Replacing the long-range repulsion in an eight-dot piece of the square lattice by a short-range lower bound

The dots, with one orbital each, lie on a square grid:

 1   2   3
 4   5   6
 7   8

The 10 nearest-neighbour bonds are 1–2–3, 4–5–6, 7–8, 1–4, 2–5, 3–6, 4–7 and 5–8. The Hamiltonian is H = −t Σ hᵢⱼ + U Σ nᵢ↑nᵢ↓ + Σ Vᵢⱼnᵢnⱼ, where hᵢⱼ = Σσ (c†ᵢσ cⱼσ + h.c.) hops along a bond. Here t = 1 and U = 8, so energies are in units of t. The last sum has each pair of dots once. At r spacings apart, Vᵢⱼ is 1.6/r rounded to 0.01.

E₀ is the lowest energy of this finite extended Hubbard model with seven electrons. How much of the repulsion can a short-range model keep, while staying below it as an operator?

Bounds are rounded outwards (lower ones down, upper ones up), and the uniform repulsion W is rounded down. Errors come from the printed numbers.

Up to one-body terms the repulsion is ½Σᵢⱼ Vᵢⱼnᵢnⱼ, with Vᵢᵢ = U. Its rows for inequivalent dots are:
dot 1: 8.00, 1.60, 0.80, 1.60, 1.13, 0.72, 0.80, 0.72
dot 2: 1.60, 8.00, 1.60, 1.13, 1.60, 1.13, 0.72, 0.80
dot 3: 0.80, 1.60, 8.00, 0.72, 1.13, 1.60, 0.57, 0.72
dot 5: 1.13, 1.60, 1.13, 1.60, 8.00, 1.60, 1.13, 1.60
dot 6: 0.72, 1.13, 1.60, 0.80, 1.60, 8.00, 0.72, 1.13

Put xᵢ = nᵢ − ρᵢ, with ρ = (0.99, 0.91, 0.97, 0.91, 0.35, 0.95, 0.97, 0.95) rounded from the symmetry-averaged density of H's numerical ground state, so that Σxᵢ = 0; all eigenvalues below are on such neutral vectors. If V − W is positive semidefinite on them, dropping ½x·(V − W)x can only lower the energy. This is Onsager's argument, and it leaves the repulsion W and a one-body potential. The simpler model's ground state, tried in the full H, also gives an upper bound. A uniform on-site W can be as large as V's least eigenvalue, 5.710, whose charge pattern is (0.31, −0.43, 0.24, −0.43, 0.55, −0.24, 0.24, −0.24). With W = 5.7, the dropped term's mean in H's numerical ground state is spread over V's eigenvectors as follows.

eigenvalue v | ⟨x²⟩ along it | ½(v − 5.7)⟨x²⟩
5.710 | 0.2834 | 0.001
6.065 | 0.1973 | 0.036
6.373 | 0.1901 | 0.064
6.540 | 0.1557 | 0.065
6.776 | 0.1887 | 0.102
7.971 | 0.0953 | 0.108
8.565 | 0.0690 | 0.099

A small semidefinite program then chooses, for each of two ranges, a W that is positive semidefinite on neutral vectors and makes that mean nearly least, and V − W ⪰ 0 is checked exactly after rounding. The table has one entry of each symmetry class where some W isn't 0.

dot or pair | V | W on-site | W up to one bond
1 | 8.00 | 6.76 | 6.92
2 | 8.00 | 4.88 | 6.56
3 | 8.00 | 6.67 | 6.95
5 | 8.00 | 6.01 | 6.47
6 | 8.00 | 5.35 | 6.50
1–2 | 1.60 | 0 | 0.47
2–3 | 1.60 | 0 | 0.50
2–5 | 1.60 | 0 | 0.29
3–6 | 1.60 | 0 | 0.47
5–6 | 1.60 | 0 | 0.26

Each interacting model's energy is certified by Cholesky factorization in every spin sector, in about 2.3 s. The best determinant found gives 19.116, which is 0.734 above the last row's upper bound. Errors are measured from that bound, as shares of this correlation energy.

W | largest eigenvalue of V − W | dropped term's mean in H's state | Σ⟨nᵢ↑nᵢ↓⟩ in the simpler model | E₀ ≥ | E₀ ≤ | lower bound's error
none (Hartree) | 8.57 | 3.837 | 1.72 | 8.888 | 26.232 | 1293%
uniform on-site | 2.87 | 0.475 | 0.38 | 17.845 | 18.450 | 73%
on-site | 2.86 | 0.434 | 0.36 | 17.889 | 18.450 | 67%
up to one bond | 1.14 | 0.108 | 0.33 | 18.269 | 18.385 | 15%
all of V | 0.00 | 0.000 | 0.31 | 18.381 | 18.382 | –

Cutting V off in the fluctuations x, while keeping the one-body potential, isn't safe. Taking U alone or U and the bonds' Vᵢⱼ as W leaves least eigenvalues of −2.29 and −1.71 in V − W, and gives energies of about 19.153 and 18.465, both above E₀.